Testing the harmonic approximation for a quartic single well

(a) A particle on the line has H = −d²/dx² + V with V = 2x⁴ − 4x³ (ħ²/2m = 1). E₀ is its lowest energy. Let C be the estimate of E₀ from the harmonic approximation at the minimum of V. Prove or refute the claim E₀ ≥ C.
(b) As in (a), with V = 2x⁴ − 9x³.

Bounds are rounded outwards (lower ones down, upper ones up), and in the proof C is rounded towards E₀. Gaps and percentages come from the rounded numbers as printed.

(a) V has its least value −27/8 at x = 3/2, where its second derivative in x is 18. So C = −27/8 + 3 = −3/8 > −0.38.

Take ψ = φ = e^(−(x − 1)²), so that ψ′/φ = 2 − 2x. Averaging over the normalized φ², x is Gaussian with mean 1 and variance 1/4, so ⟨x⟩ = 1, ⟨x²⟩ = 5/4, ⟨x³⟩ = 7/4 and ⟨x⁴⟩ = 43/16. Then
  kinetic = ⟨4x² − 8x + 4⟩ = 5 − 8 + 4 = 1
  potential = ⟨2x⁴ − 4x³⟩ = 43/8 − 7 = −13/8
and E₀ ≤ 1 − 13/8 = −5/8 < −0.62. That is less than C, so the claim is false.

A valid lower bound. For real W(x), integrating ‖ψ′ + Wψ‖² by parts gives H = A†A + U, with A = d/dx + W and U = V + W′ − W². As A†A ≥ 0, E₀ ≥ inf U, and a number lies under U if the difference can be written with no negative term. With W = bx² + a, U = (2 − b²)x⁴ − 4x³ − 2abx² + 2bx − a², and inf U is largest near a = −1.14 and b = 0.710. For W = 2x²/3 − 7/6,
  W′ = 4x/3 and W² = 4x⁴/9 − 14x²/9 + 49/36
  U = 14x⁴/9 − 4x³ + 14x²/9 + 4x/3 − 49/36
  U + 31/20 = 14x⁴/9 − 4x³ + 14x²/9 + 4x/3 + 17/90 = (14/9)(x² − 9x/7 − 1/3)² + 4x²/189 + 13/810 ≥ 0
so E₀ ≥ −31/20 = −1.55.

So −1.55 ≤ E₀ ≤ −0.62, a gap of 37% of the zero-point energy (2.52). Numerically (uncertified) E₀ ≈ −0.856. On the same scale the lower bound misses it by 28%, and the upper by 9.4%. C = −0.375 lies above the numerical E₀ by 19% of that scale.

(b) V has its least value −177147/2048 at x = 27/8, where its second derivative in x is 729/8. So C = −177147/2048 + (27/4) > −79.748.

Take ψ = φ = e^(−27(x − 10/3)²/8), so that ψ′/φ = 45/2 − 27x/4. Averaging over the normalized φ², x is Gaussian with mean 10/3 and variance 2/27, so ⟨x⟩ = 10/3, ⟨x²⟩ = 302/27, ⟨x³⟩ = 340/9 and ⟨x⁴⟩ = 31204/243. Then
  kinetic = ⟨729x²/16 − 1215x/4 + 2025/4⟩ = 4077/8 − 2025/2 + 2025/4 = 27/8
  potential = ⟨2x⁴ − 9x³⟩ = 62408/243 − 340 = −20212/243
and E₀ ≤ 27/8 − 20212/243 < −79.801. That is less than C, so the claim is false.

A valid lower bound. With W = bx² + a, U = (2 − b²)x⁴ − 9x³ − 2abx² + 2bx − a², and inf U is largest near a = −9.00 and b = 0.808. For W = 4x²/5 − 179/20,
  W′ = 8x/5 and W² = 16x⁴/25 − 358x²/25 + 32041/400
  U = 34x⁴/25 − 9x³ + 358x²/25 + 8x/5 − 32041/400
  U + 487/6 = (34/25)(x² − 225x/68 − 1/4)² + (15/136)(x − 221/75)² + 43/2000 ≥ 0
so E₀ ≥ −487/6 > −81.167.

So −81.167 ≤ E₀ ≤ −79.801, a gap of 20% of the zero-point energy (6.67). Numerically (uncertified) E₀ ≈ −79.8235. On the same scale the lower bound misses it by 20%, and the upper by 0.34%. C ≈ −79.7476 lies above the numerical E₀ by 1.1% of that scale.